Bounds on the spin states of a ligand-centred triangle of ions of spin 1, 1/2 and 1/2, with an extra electron

The cluster has six orbitals and nine electrons, with model parameters in eV:
- ion A: orbitals d₁ and d₂ at ε = −1.8; U = 4, J = 0.6
- ions B and C: orbital d₁ at ε = 1; U = 4
- ligand L: orbitals x and y at ε = −8; U = 4, J = 0.8
Each atom has Σ εᵢnᵢ + U Σ nᵢ↑nᵢ↓, plus Kanamori's (U − 5J/2)nᵢnⱼ − 2J Sᵢ·Sⱼ + J(c†ᵢ↑c†ᵢ↓cⱼ↓cⱼ↑ + h.c.) for each pair of its orbitals. The hopping −t Σσ (c†ᵢσ cⱼσ + h.c.) has t = 1.5 for A(d₁)–L(x); t = −0.75 for B(d₁)–L(x) and C(d₁)–L(x); t = 1.3 for B(d₁)–L(y); t = −1.3 for C(d₁)–L(y).

E(S) is this finite model's lowest energy with total spin S, measured from −10.4 eV, the rounded minimum without hopping. Which spin is lowest, and how much of the Hilbert space does a proof need?

Bounds are rounded outwards (lower ones down, upper ones up, after a tiny safety margin that can shift even round values). Unless stated otherwise, differences and percentages come from the printed numbers.

Write n(s) for an atom with n electrons and spin s. The atomic multiplets used below are
- A: 2(1) at −1.4; 2(0) at −0.2 and 1; 3(1/2) at 3.6; 4(0) at 10.8
- B and C: 0(0) at 0; 1(1/2) at 1; 2(0) at 6
- L: 2(1) at −14.4; 2(0) at −12.8 and −11.2; 3(1/2) at −16; 4(0) at −16

Sort the states of spin S into classes by the multiplet on each atom, merging classes that differ by a symmetry of the bond pattern. If a state's parts have lengths xₖ, then ⟨H⟩ ≥ Σ fₖxₖ² − 2Σ τₖₗxₖxₗ, where fₖ is class k's atomic energy and τₖₗ, for l < k, is the norm of the hopping between two classes. So this comparison matrix's lowest eigenvalue bounds E(S) from below. H also conserves the parity of the electron count in each of {A(d₁), B(d₁), C(d₁), L(x), L(y)} and A(d₂), so each parity sector can have its own matrix, and E(S) is at least the least of their bounds. Numerically a lowest state lies in (odd, even) for S = 1/2 and (even, odd) for S = 3/2. There the matrix has 18 classes for S = 1/2 and five classes for S = 3/2, of which the table lists the main ones.

class | A B C L | f | τ to earlier rows, S = 1/2 | τ to earlier rows, S = 3/2 | x² at the bound, S = 1/2 | true weight
1 | 2(1) 2(0) 1(1/2) 4(0) | 0 | no such state | – | – | –
2 | 3(1/2) 1(1/2) 1(1/2) 4(0) | 0 | – | – | 0.483 | 0.754
3 | 2(0) 2(0) 1(1/2) 4(0) | 1.2 | – | no such state | 0.093 | 0.040
4 | 2(0) 2(0) 1(1/2) 4(0) | 2.4 | – | no such state | 0.042 | 0.014
5 | 3(1/2) 2(0) 0(0) 4(0) | 4 | – | no such state | 0.038 | 0.0003
6 | 2(1) 2(0) 2(0) 3(1/2) | 5 | no such state | 1.84 to 1 | – | –
7 | 3(1/2) 2(0) 1(1/2) 3(1/2) | 5 | 2.12 to 2, 1.50 to 3, 1.50 to 4, 2.12 to 5 | 1.50 to 1, 2.12 to 2 | 0.257 | 0.144
8 | 2(0) 2(0) 2(0) 3(1/2) | 6.2 | 1.84 to 3 | no such state | 0.011 | 0.004
9 | 4(0) 1(1/2) 1(1/2) 3(1/2) | 7.2 | 1.50 to 2 | no such state | 0.028 | 0.032
10 | 2(0) 2(0) 2(0) 3(1/2) | 7.4 | 1.84 to 4 | no such state | 0.005 | 0.001
11 | 3(1/2) 2(0) 2(0) 2(1) | 11.6 | 2.12 to 7, 1.30 to 8, 1.30 to 10 | 1.50 to 6, 2.12 to 7 | 0.010 | 0.005
12 | 3(1/2) 2(0) 2(0) 2(0) | 13.2 | 2.12 to 7, 0.750 to 8, 0.750 to 10 | no such state | 0.007 | 0.0002
13 | 4(0) 2(0) 1(1/2) 2(1) | 13.8 | 1.50 to 7, 1.68 to 9 | no such state | 0.006 | 0.0008
14 | 3(1/2) 2(0) 2(0) 2(0) | 14.8 | 2.12 to 7, 0.750 to 8, 0.750 to 10 | no such state | 0.005 | <10⁻⁵
the rest | … | … | … | … | 0.015 | 0.005

With their entries unrounded, the whole matrices' lowest eigenvalues are at least −1.911 and −1.409. Next, keep all states below a cut in f. Alone they give an upper bound. Keeping their coupling to the rest, whose own block is replaced by floors from its comparison matrix, gives a lower bound. For S = 1/2 the cuts keep 6, 12, 36, 48 and 66 of 70 states. The last row is a verified diagonalization, and the others took 0.1 s in all.

method | E(1/2) | E(3/2)
classes by charge alone | ≥ −2.194 | ≥ −1.547
classes by multiplet | ≥ −2.377 | ≥ −1.547
classes by multiplet and parity | ≥ −1.953 | ≥ −1.409
cut at 1 eV | [−1.953, 0.001] | [−1.261, 0.001]
cut at 3 eV | [−1.953, 0.001] | [−1.261, 0.001]
cut at 6 eV | [−1.452, −1.018] | [−1.193, −1.106]
cut at 10 eV | [−1.250, −1.086] | [−1.193, −1.106]
cut at 16 eV | [−1.207, −1.188] | [−1.193, −1.192]
all states | [−1.2067, −1.2066] | [−1.1926, −1.1925]

For S = 1/2 the multiplet bound in the sector shown misses the last row's upper end by 0.7044 eV, or 58% of |E(1/2)|, which measures the gain from hopping. Making the true state's couplings between classes all negative accounts for 0.1% of the unrounded slack; that part is interference around loops of classes. Finer classes needn't help: for S = 1/2, splitting the charge classes by multiplet lowers the bound. The ground state is a doublet, and the quartet is 14.0 to 14.2 meV higher. Given its upper bound, the rows down to the cut at 6 eV already exclude the other spin shown.

With every hopping scaled, the bound by multiplet and parity and a numerical eigenvector give these brackets.

factor | E(1/2) | E(3/2) | width/|E(1/2)|
0.25 | [−0.107, −0.075] | [−0.103, −0.083] | 43%
0.5 | [−0.453, −0.302] | [−0.395, −0.325] | 50%
1.5 | [−4.519, −2.687] | [−2.776, −2.404] | 68%
2 | [−7.588, −4.584] | [−4.337, −3.821] | 66%